Certifying the spin gap of [18]annulene in the Hubbard model

The molecule is C₁₈H₁₈, with the SMILES C1=CC=CC=CC=CC=CC=CC=CC=CC=C1. Its 18 carbons, numbered in that order, have one π orbital each, and the 18 bonds are 1–2–…–18 and 1–18. The Hamiltonian is H = −t Σ hᵢⱼ + U Σ nᵢ↑nᵢ↓, where hᵢⱼ = Σσ (c†ᵢσ cⱼσ + h.c.) hops along a bond. Here t = 1 and U = 1, so energies are in units of t.

For 18 π electrons in this finite lattice model, E(M) is the lowest energy with Sᶻ = M, that is, with total spin at least M. Is the ground state a singlet, and by what margin?

Bounds are rounded outwards (lower ones down, upper ones up). Gaps and percentages come from the rounded numbers.

The Hückel levels are ±2, ±1.8794 (twice), ±1.5321 (twice), ±1 (twice) and ±0.3473 (twice), so 18 free electrons close a shell below a gap of 0.6946. Atoms 1, 3, 5, 7, 9, 11, 13, 15 and 17 form one sublattice, against nine in the other, so Lieb's theorem gives S = 0, but not the size of the gap.

Free electrons have −23.04 at M = 0 and −22.34 at M = 1. With the interaction, matrix-product states of bond dimension 200 give E(0) ≤ −18.835 and E(1) ≤ −18.271.

The trial states suggest Δ = E(1) − E(0) ≈ 0.564, but a positive lower bound on Δ needs a lower bound on E(1) above −18.835. We minimize ⟨H⟩ over moments for which ⟨A†B⟩ is a positive semidefinite matrix, and verify the dual solution in interval arithmetic. The sector enters as ⟨A†Z⟩ = 0 for Z = Σnᵢ − 18 and, for M = 1, the total Sᶻ − 1. Moments are averaged over particle–hole conjugation and the 36 permutations of the atoms that preserve H. Rung 0 draws A and B from 1, cᵢσ, nᵢ, nᵢ↑nᵢ↓, cᵢ↑cᵢ↓ and the spins Sᵢ, and each later rung adds a family, all together with adjoints, spin-rotated images and i ↔ j.

rung | added | moments | seconds | E(0) ≥ | E(1) ≥ | Δ ≥ | Δ ≤
0 | – | 42 and 65 | 0.2 | −23.036 | −22.341 | −3.506 | 4.765
1 | nᵢ↓cᵢ↑ on the 18 atoms | 51 and 83 | 0.2 | −19.160 | −18.781 | 0.054 | 0.889
2 | Sᶻᵢcⱼ↑ + S⁻ᵢcⱼ↓ on the 18 bonds | 80 and 142 | 0.6 | −19.022 | −18.568 | 0.267 | 0.751
3 | Sᶻᵢcₖ↑ + S⁻ᵢcₖ↓ on the 18 pairs i, k two bonds apart | 126 and 234 | 1.4 | −18.964 | −18.533 | 0.302 | 0.693
4 | nᵢcⱼ↑ on the 18 bonds | 184 and 352 | 3.6 | −18.949 | −18.517 | 0.318 | 0.678
5 | c†ᵢσ cⱼσ′ and cᵢσ cⱼσ′ on the 18 bonds | 240 and 460 | 4.8 | −18.943 | −18.505 | 0.330 | 0.672
6 | c†ⱼ↓cᵢ↑cᵢ↓ on the 18 bonds | 312 and 606 | 8.5 | −18.910 | −18.473 | 0.362 | 0.639

Rung 1 is the first to prove Δ > 0, and the last bracket is 49% as wide as the expected gap. So the ground state is a singlet, and these bounds put every other spin at least 0.362 higher. The differences of each rung's two lower bounds, 0.379, 0.454, 0.431, 0.432, 0.438 and 0.437 from rung 1 on, are only estimates. At rung 6, a rotation-invariant mixture with only ⟨S²⟩ ≥ 2 has 312 moments and gives E(1) ≥ −18.889, a loss of 0.416.

Some uncertified moments at rung 6, beside the symmetry-averaged trial states', are:

moment | M = 0, optimum | M = 0, trial | M = 1, optimum | M = 1, trial
⟨Sᶻ₁⟩ | 0.000 | 0.000 | 0.056 | 0.056
⟨h₁₂⟩ | 1.258 | 1.262 | 1.224 | 1.222

For other values of U the first rungs give these lower bounds on Δ.

U | E(0) ≤ | E(1) ≤ | difference | rung 1 | rung 2 | rung 3 | rung 4 | rung 5 | rung 6
2 | −15.272 | −14.877 | 0.395 | −0.666 | −0.183 | −0.104 | −0.076 | −0.057 | 0.017
4 | −10.355 | −10.159 | 0.196 | −1.513 | −0.731 | −0.498 | −0.470 | −0.452 | −0.303
8 | −5.915 | −5.803 | 0.112 | −1.505 | −0.770 | −0.430 | −0.416 | −0.411 | −0.299
16 | −3.083 | −3.024 | 0.059 | −0.921 | −0.487 | −0.218 | −0.212 | −0.212 | −0.175